Barta bounds for the 1sσ level of ClLi¹⁹⁺ at R = 0.15

An electron in ℝ³ has H = −½Δ − 17/r_A − 3/r_B in atomic units, with A and B fixed 0.15 apart. With ξ = (r_A+r_B)/0.15 and η = (r_B−r_A)/0.15, 1sσ is f(ξ)g(η), where f has no node and g has no node. We enclose its energy E without any integral.

Bounds are rounded outwards (lower ones down, upper ones up). Gaps come from the printed bounds.

The atomic ψ = exp(−17r_A) has Hψ/ψ = −289/2 − 3/r_B, which has no floor. With both cusps, exp(−17r_A − 3r_B) has Hψ/ψ = −149 − 51cos θ, where AB subtends θ at the electron, so −200 ≤ E ≤ −98.

For E = −(800/9)p², 2r_Ar_B(H−E) acts on fg as the sum of
X = −(ξ²−1)∂² − 2ξ∂ + p²(ξ²−1) − 3ξ and Y = −(1−η²)∂² + 2η∂ + p²(1−η²) − 2.1η.
X's lowest eigenvalue α and Y's lowest β grow with p and cancel at 1sσ, so α + β ≥ 0 at some p proves E ≥ −(800/9)p². By Barta's inequality they lie within the ranges of Xf/f and Yg/g for positive trial functions.

From below, take p = 1.38, t = (ξ−1)/(ξ+1) in [0,1), and f = (ξ+1)^(0.09) e^(−1.38ξ). Then Xf/f has the term (2.76×1.09 − 3)ξ ≥ 0.0084, and the rest is −0.338 − 0.008t, which runs from −0.338 at t = 0 to −0.347 at 1. Adding the ξ term's 0.0084, α ≥ −0.34.
Put g = exp(∫v dη) with v = 1.07 + 0.19η. Then Yg/g = 1.904 − 2.1η − 1.904η² − (1−η²)(1.335 + 0.407η + 0.036η²) + 2η(1.07 + 0.19η)
= 0.570 − 0.367η − 0.226η² + 0.407η³ + 0.036η⁴,
whose turning and end values are 0.340 at η = −1, 0.655 at −0.40, 0.350 at 0.72 and 0.420 at 1. So β ≥ 0.34, α + β ≥ 0, and E ≥ −(800/9)(1.38)² ≥ −169.3. Here and below, coefficients are shown rounded, but each step and value uses the exact ones.

From above, take p = 1.356, and f = (ξ+1)^(0.106) e^(−1.356ξ)h(t). Then Xf/f has the term (2.712×1.106 − 3)ξ ≤ −0.000528, and the rest is −0.3935 − 0.0112t − [t(1−t)²h″ + (1 − 7.212t + 0.788t²)h′]/h. Put h = exp(∫v dt) with v = 0.002. That makes the rest
−0.3955 + 0.0032t − 0.0016t² − (4×10⁻⁶)t³,
which runs from −0.3955 at t = 0 to −0.3939 at 1. Adding the ξ term's −0.000528, α ≤ −0.394.
Put g = exp(∫v dη) with v = 1.186 + 0.06η. Then Yg/g = 1.8387 − 2.1η − 1.8387η² − (1−η²)(1.4666 + 0.1423η + 0.0036η²) + 2η(1.186 + 0.06η)
= 0.3721 + 0.1297η − 0.2557η² + 0.1423η³ + 0.0036η⁴,
whose turning and end values are −0.1520 at η = −1, 0.3924 at 0.37, 0.3865 at 0.79 and 0.3920 at 1. So β ≤ 0.393, α + β ≤ −0.001, and E ≤ −(800/9)(1.356)² ≤ −163.4.

At p = 1.38, β's floor 0.34 becomes −1.72 without the coefficient 1.07 and −0.04 without the coefficient 0.19. Without (ξ+1)^(0.09), Xf/f would fall like −0.24ξ and give no bound.

Tuning p and the polynomials in the two exponents, of the listed degrees in t and η, gives these bounds on E. It starts from a fit to the finite-difference results below. The slack is how far the floors lie under α and β at the true p.
degrees | lower | upper | gap/(−E) | slack under α, β | time
0, 0 | −526 | −62 | 282% | 0.009, 2 | 2 ms
0, 1 | −201 | −161 | 24% | 0.009, 0.4 | 30 ms
1, 2 | −168.1 | −163.6 | 2.7% | 0.0001, 0.06 | 70 ms
1, 3 | −165.08 | −164.22 | 0.52% | 0.0001, 0.01 | 60 ms
2, 4 | −164.54 | −164.40 | 0.085% | 3×10⁻⁶, 0.001 | 60 ms
3, 6 | −164.4627 | −164.4593 | 0.0021% | <10⁻⁶, 2×10⁻⁵ | 70 ms
4, 8 | −164.46135 | −164.46110 | 0.00015% | <10⁻⁶, 2×10⁻⁶ | 90 ms

Finite differences, uncertified, give E ≈ −164.461 and α = −β ≈ −0.3838. At degree 2, the best Yg/g touches its floor at −1.00 (weight 0.12) and 0.72 (weight 0.88), the weights being the Lagrange multipliers of the search for the highest floor. As a distribution these have ⟨η⟩ = 0.51 and ⟨η²⟩ = 0.58, against the true 0.59 and 0.50.